Is Seidl's plan optimal for two electrons with a softened Coulomb repulsion?

On a continuous line, the unit cells from x = 0 to 12 have constant densities ρ = A 0.2, B 0.3, C 0.3, D 0.3, E 0.2, F 0.1, G 0.1, H 0.1, J 0.1, K 0.1, L 0.1, M 0.1. Pairs at distance d repel with w = 1/√(d² + 36). V is the least mean repulsion of any plan, a joint distribution of the 2 positions with density ρ.

Bounds on V are rounded outwards (lower ones down, upper ones up), and percentages come from the printed numbers. Numbers after “at least” are rounded down, and those after “within” up, as is the constant κ.

With ∫xρ = 9.2 and ∫x²ρ ≈ 63.87, the mean d² of a pair is at most 2(63.87 − 84.64/2) = 43.1, which would need a fixed centre of mass. As w is falling and convex in d², V ≥ 0.112.

The running totals of ρ are 0.2, 0.5, 0.8, 1.1, 1.3, 1.4, 1.5, 1.6, 1.7, 1.8, 1.9, 2. Seidl's plan puts particles where they reach t and t + 1, for t uniform in (0, 1), moving linearly through
t | positions | repulsion, at the unrounded positions
0 | 0, 3.67 | 0.142
0.1 | 0.5, 4 | 0.144
0.2 | 1, 4.5 | 0.144
0.3 | 1.33, 5 | 0.142
0.4 | 1.67, 6 | 0.135
0.5 | 2, 7 | 0.128
0.6 | 2.33, 8 | 0.121
0.7 | 2.67, 9 | 0.115
0.8 | 3, 10 | 0.108
0.9 | 3.33, 11 | 0.103
1 | 3.67, 12 | 0.097
Integrating over t gives V ≤ 0.12599093. The plan would be optimal if w were convex in d, but w is concave below d ≈ 4.24. The tangent at d = 7.64 stays under w down to 0, and using it on that stretch makes w convex and gives V ≥ 0.12272665. The two differ because neighbours come within 3.50.

A plan on cell centres becomes a continuous one, with the same distances, when all particles slide together across their cells. This one gives V ≤ 0.12531:
probability | cells | d | repulsion, rounded
0.1 | AE | 4 | 0.13868
0.1 | AF | 5 | 0.12804
0.1 | BG | 5 | 0.12804
0.1 | BH | 6 | 0.11785
0.1 | BJ | 7 | 0.10847
0.1 | CK | 7 | 0.10847
0.1 | CL | 8 | 0.10000
0.1 | CM | 9 | 0.09245
0.1 | DD | 0 | 0.16667
0.1 | DE | 1 | 0.16440

For a lower bound, take any plan and round each coordinate up or down at random, independently and without bias, to a mesh of spacing h. That adds a variance of h²/6 on average, so if w″ ≤ κ the repulsion rises by at most κh²/6 for each pair. Here w″ peaks at d² = 54, and κ = 0.000937 suffices. Whatever the plan, each cell's weight goes equally to its ends, giving node occupations m. So for any potential u on the nodes, the rounded plan costs at least the mesh bound, Σmu + min(repulsion − Σu), minimized over all their configurations. For h = 1, with an optimal u rounded:
x = 0, 1, 2, 3, 4, 5, 6, 7, 8, 9, 10, 11, 12: m = 0.1, 0.25, 0.3, 0.3, 0.25, 0.15, 0.1, 0.1, 0.1, 0.1, 0.1, 0.1, 0.05; u = 0.04211, 0.05275, 0.06213, 0.06968, 0.07195, 0.06316, 0.05252, 0.04234, 0.03295, 0.02357, 0.0151, 0.00755, 0
Rounded down, Σmu is 0.101806 and the minimum is 0.022761, with particles at 1 and 7.

Finer meshes, with upper bounds from sliding plans across cells of side h (the best of which stands for V in gap/V), give
h | nodes | mesh bound | κh²/6, rounded up | V ≥ | V ≤ | gap/V | time
1 | 13 | 0.12456 | 0.00016 | 0.12440 | 0.12531 | 0.73% | <0.01 s
1/2 | 25 | 0.124813 | 0.000040 | 0.124773 | 0.124943 | 0.14% | <0.01 s
1/4 | 49 | 0.124853 | 0.000010 | 0.124843 | 0.124886 | 0.034% | <0.01 s
1/8 | 97 | 0.1248620 | 0.0000025 | 0.1248595 | 0.1248701 | 0.0085% | 0.02 s
1/16 | 193 | 0.12486434 | 0.00000062 | 0.12486372 | 0.12486641 | 0.0022% | 0.07 s
1/32 | 385 | 0.12486486 | 0.00000016 | 0.12486470 | 0.12486549 | 0.00063% | 0.2 s

In the finest mesh plan, particles can coincide, and the centre of mass has variance 2.1, against 3.2 in Seidl's. A particle's mean distance to its nearest neighbour, by its cell, is (uncertified)
cell | A | B | C | D | E | F | G | H | J | K | L | M
Seidl's plan | 3.54 | 4.08 | 6.00 | 6.31 | 3.54 | 4.00 | 4.67 | 5.33 | 6.00 | 6.67 | 7.33 | 8.00
mesh plan | 4.62 | 6.00 | 8.00 | 0.58 | 2.79 | 4.75 | 5.33 | 6.00 | 6.67 | 7.33 | 8.00 | 8.67

The best of these bounds are 0.12486470 ≤ V ≤ 0.12486549, so Seidl's plan is too high by at least 0.90%. Changing the range in w = 1/√(d² + s), and taking the better of the mesh h = 1/16 and the bounds from Seidl's plan:
s | V ≥ | V ≤ | Seidl's plan | which is
4 | 0.1887 | 0.1888 | 0.1888 | optimal, as the tangent at d = 2.55 leaves w unchanged at all its distances
12.25 | 0.163242 | 0.163248 | 0.163248 | within 0.0037%, but not proved optimal
90.25 | 0.090349 | 0.090351 | 0.091802 | too high by at least 1.6%
324 | 0.05261 | 0.05262 | 0.05318 | too high by at least 1.0%